Pair creation of bosons on a graph of six sites and six bonds

The a are boson annihilation operators. Enclose the lowest eigenvalue E₀ of
  (a) H = 11a₁†a₁ + 11a₂†a₂ + 11a₃†a₃ + 11a₄†a₄ + 11a₅†a₅ + 11a₆†a₆ + (2a₁a₂ + 2a₂a₃ + 2a₂a₄ + 2a₂a₅ + 2a₂a₆ + 2a₅a₆ + h.c.)
  (b) H = 7a₁†a₁ + 7a₂†a₂ + 7a₃†a₃ + 7a₄†a₄ + 7a₅†a₅ + 7a₆†a₆ − (2a₁a₂ + 2a₂a₃ + 2a₂a₄ + 2a₂a₅ + 2a₂a₆ + 2a₅a₆ + h.c.)
  (c) H = 7a₁†a₁ + 10a₂†a₂ + 7a₃†a₃ + 7a₄†a₄ + 10a₅†a₅ + 10a₆†a₆ + (2a₁a₂ + 2a₂a₃ + 2a₂a₄ + 2a₂a₅ + 2a₂a₆ + a₅a₆ + h.c.)

Bounds are rounded outwards (lower ones down, upper ones up). Percentages come from the rounded numbers as printed.

(a) Write |A|² for A†A, and share each pair term between the squares of its two sites:
  |10a₁ + a₂†|² = 1 + 100a₁†a₁ + a₂†a₂ + (10a₁a₂ + h.c.)
  |a₁† + 10a₂ + a₃† + a₄† + a₅† + a₆†|² = 5 + a₁†a₁ + 100a₂†a₂ + a₃†a₃ + a₄†a₄ + a₅†a₅ + a₆†a₆ + (10a₁a₂ + a₃†a₁ + a₄†a₁ + a₅†a₁ + a₆†a₁ + 10a₂a₃ + 10a₂a₄ + 10a₂a₅ + 10a₂a₆ + a₄†a₃ + a₅†a₃ + a₆†a₃ + a₅†a₄ + a₆†a₄ + a₆†a₅ + h.c.)
  |a₂† + 10a₃|² = 1 + a₂†a₂ + 100a₃†a₃ + (10a₂a₃ + h.c.)
  |a₂† + 10a₄|² = 1 + a₂†a₂ + 100a₄†a₄ + (10a₂a₄ + h.c.)
  |a₂† + 10a₅ + a₆†|² = 2 + a₂†a₂ + 100a₅†a₅ + a₆†a₆ + (10a₂a₅ + a₆†a₂ + 10a₅a₆ + h.c.)
  |a₂† + a₅† + 10a₆|² = 2 + a₂†a₂ + a₅†a₅ + 100a₆†a₆ + (a₅†a₂ + 10a₂a₆ + 10a₅a₆ + h.c.)
Subtracting these from H with weights 1/10, 1/10, 1/10, 1/10, 1/10, 1/10 leaves R, where
  10R = −12 + 9a₁†a₁ + 5a₂†a₂ + 9a₃†a₃ + 9a₄†a₄ + 8a₅†a₅ + 8a₆†a₆ − (a₃†a₁ + a₄†a₁ + a₅†a₁ + a₆†a₁ + a₅†a₂ + a₆†a₂ + a₄†a₃ + a₅†a₃ + a₆†a₃ + a₅†a₄ + a₆†a₄ + a₆†a₅ + h.c.).
Its quadratic part is diagonally dominant, hence nonnegative, so E₀ ≥ −6/5 = −1.2.

For an upper bound, take (11 − a₁†a₂† − a₂†a₃† − a₂†a₄† − a₂†a₅† − a₂†a₆† − a₅†a₆†)|0⟩. With amplitudes v₀ and vᵢⱼ, pair couplings g and frequencies ω, the energy is 2v₀Σ gᵢⱼvᵢⱼ + Σ (ωᵢ + ωⱼ)vᵢⱼ² over the squared norm. So ⟨H⟩ = [22·(−12) + 22 + 22 + 22 + 22 + 22 + 22]/127 = −132/127 ≤ −1.0393.

Hence −1.2 ≤ E₀ ≤ −1.0393, a gap of 15% of the trial energy's depth below the vacuum (at 0). Numerically (uncertified) E₀ ≈ −1.1407, so the upper bound has 63% of the slack.

(b) Take
  |5a₁ − a₂†|² = 1 + 25a₁†a₁ + a₂†a₂ − (5a₁a₂ + h.c.)
  |−a₁† + 5a₂ − a₃† − a₄† − a₅† − a₆†|² = 5 + a₁†a₁ + 25a₂†a₂ + a₃†a₃ + a₄†a₄ + a₅†a₅ + a₆†a₆ − (5a₁a₂ − a₃†a₁ − a₄†a₁ − a₅†a₁ − a₆†a₁ + 5a₂a₃ + 5a₂a₄ + 5a₂a₅ + 5a₂a₆ − a₄†a₃ − a₅†a₃ − a₆†a₃ − a₅†a₄ − a₆†a₄ − a₆†a₅ + h.c.)
  |−a₂† + 5a₃|² = 1 + a₂†a₂ + 25a₃†a₃ − (5a₂a₃ + h.c.)
  |−a₂† + 6a₄|² = 1 + a₂†a₂ + 36a₄†a₄ − (6a₂a₄ + h.c.)
  |−a₂† + 6a₅ − a₆†|² = 2 + a₂†a₂ + 36a₅†a₅ + a₆†a₆ − (6a₂a₅ − a₆†a₂ + 6a₅a₆ + h.c.)
  |−a₂† − a₅† + 6a₆|² = 2 + a₂†a₂ + a₅†a₅ + 36a₆†a₆ + (a₅†a₂ − 6a₂a₆ − 6a₅a₆ + h.c.)
Subtracting these from H with weights 1/5, 1/5, 1/5, 1/6, 1/6, 1/6 leaves R, where
  30R = −67 + 54a₁†a₁ + 33a₂†a₂ + 54a₃†a₃ + 24a₄†a₄ + 19a₅†a₅ + 19a₆†a₆ − (6a₃†a₁ + 6a₄†a₁ + 6a₅†a₁ + 6a₆†a₁ + 5a₅†a₂ + 5a₆†a₂ + 6a₄†a₃ + 6a₅†a₃ + 6a₆†a₃ + 6a₅†a₄ + 6a₆†a₄ + 6a₆†a₅ + h.c.).
The quadratic part of 30R is (1/33)|33a₂ − 5a₅ − 5a₆|² + (3/2)|−a₁ − a₃ + 4a₄ − a₅ − a₆|² + (15/14)|7a₁ − a₃ − a₅ − a₆|² + (10/7)|6a₃ − a₅ − a₆|² + (5/3102)|94a₅ − 71a₆|² + (575/94)|a₆|², so E₀ ≥ −67/30 ≥ −2.2334.

For an upper bound, take (8 + a₁†a₂† + a₂†a₃† + a₂†a₄† + a₂†a₅† + a₂†a₆† + a₅†a₆†)|0⟩. So ⟨H⟩ = [16·(−12) + 14 + 14 + 14 + 14 + 14 + 14]/70 = −54/35 ≤ −1.5428.

Hence −2.2334 ≤ E₀ ≤ −1.5428, a gap of 45% of the trial energy's depth below the vacuum (at 0). Numerically E₀ ≈ −1.9476, so the upper bound has 59% of the slack.

(c) Take
  |6a₁ + a₂†|² = 1 + 36a₁†a₁ + a₂†a₂ + (6a₁a₂ + h.c.)
  |a₁† + 9a₂ + a₃† + a₄† + a₅† + a₆†|² = 5 + a₁†a₁ + 81a₂†a₂ + a₃†a₃ + a₄†a₄ + a₅†a₅ + a₆†a₆ + (9a₁a₂ + a₃†a₁ + a₄†a₁ + a₅†a₁ + a₆†a₁ + 9a₂a₃ + 9a₂a₄ + 9a₂a₅ + 9a₂a₆ + a₄†a₃ + a₅†a₃ + a₆†a₃ + a₅†a₄ + a₆†a₄ + a₆†a₅ + h.c.)
  |a₂† + 6a₃|² = 1 + a₂†a₂ + 36a₃†a₃ + (6a₂a₃ + h.c.)
  |a₂† + 6a₄|² = 1 + a₂†a₂ + 36a₄†a₄ + (6a₂a₄ + h.c.)
  |2a₂† + 18a₅ + a₆†|² = 5 + 4a₂†a₂ + 324a₅†a₅ + a₆†a₆ + (36a₂a₅ + 2a₆†a₂ + 18a₅a₆ + h.c.)
  |2a₂† + a₅† + 18a₆|² = 5 + 4a₂†a₂ + a₅†a₅ + 324a₆†a₆ + (2a₅†a₂ + 36a₂a₆ + 18a₅a₆ + h.c.)
Subtracting these from H with weights 1/6, 1/9, 1/6, 1/6, 1/36, 1/36 leaves R, where
  36R = −48 + 32a₁†a₁ + 10a₂†a₂ + 32a₃†a₃ + 32a₄†a₄ + 31a₅†a₅ + 31a₆†a₆ − (4a₃†a₁ + 4a₄†a₁ + 4a₅†a₁ + 4a₆†a₁ + 2a₅†a₂ + 2a₆†a₂ + 4a₄†a₃ + 4a₅†a₃ + 4a₆†a₃ + 4a₅†a₄ + 4a₆†a₄ + 4a₆†a₅ + h.c.).
Its quadratic part is diagonally dominant, hence nonnegative, so E₀ ≥ −4/3 ≥ −1.3334.

For an upper bound, take (10 − a₁†a₂† − a₂†a₃† − a₂†a₄† − a₂†a₅† − a₂†a₆†)|0⟩. So ⟨H⟩ = [20·(−10) + 17 + 17 + 17 + 20 + 20]/105 = −109/105 ≤ −1.0380.

Hence −1.3334 ≤ E₀ ≤ −1.0380, a gap of 28% of the trial energy's depth below the vacuum (at 0). Numerically E₀ ≈ −1.2366, so the upper bound has 67% of the slack.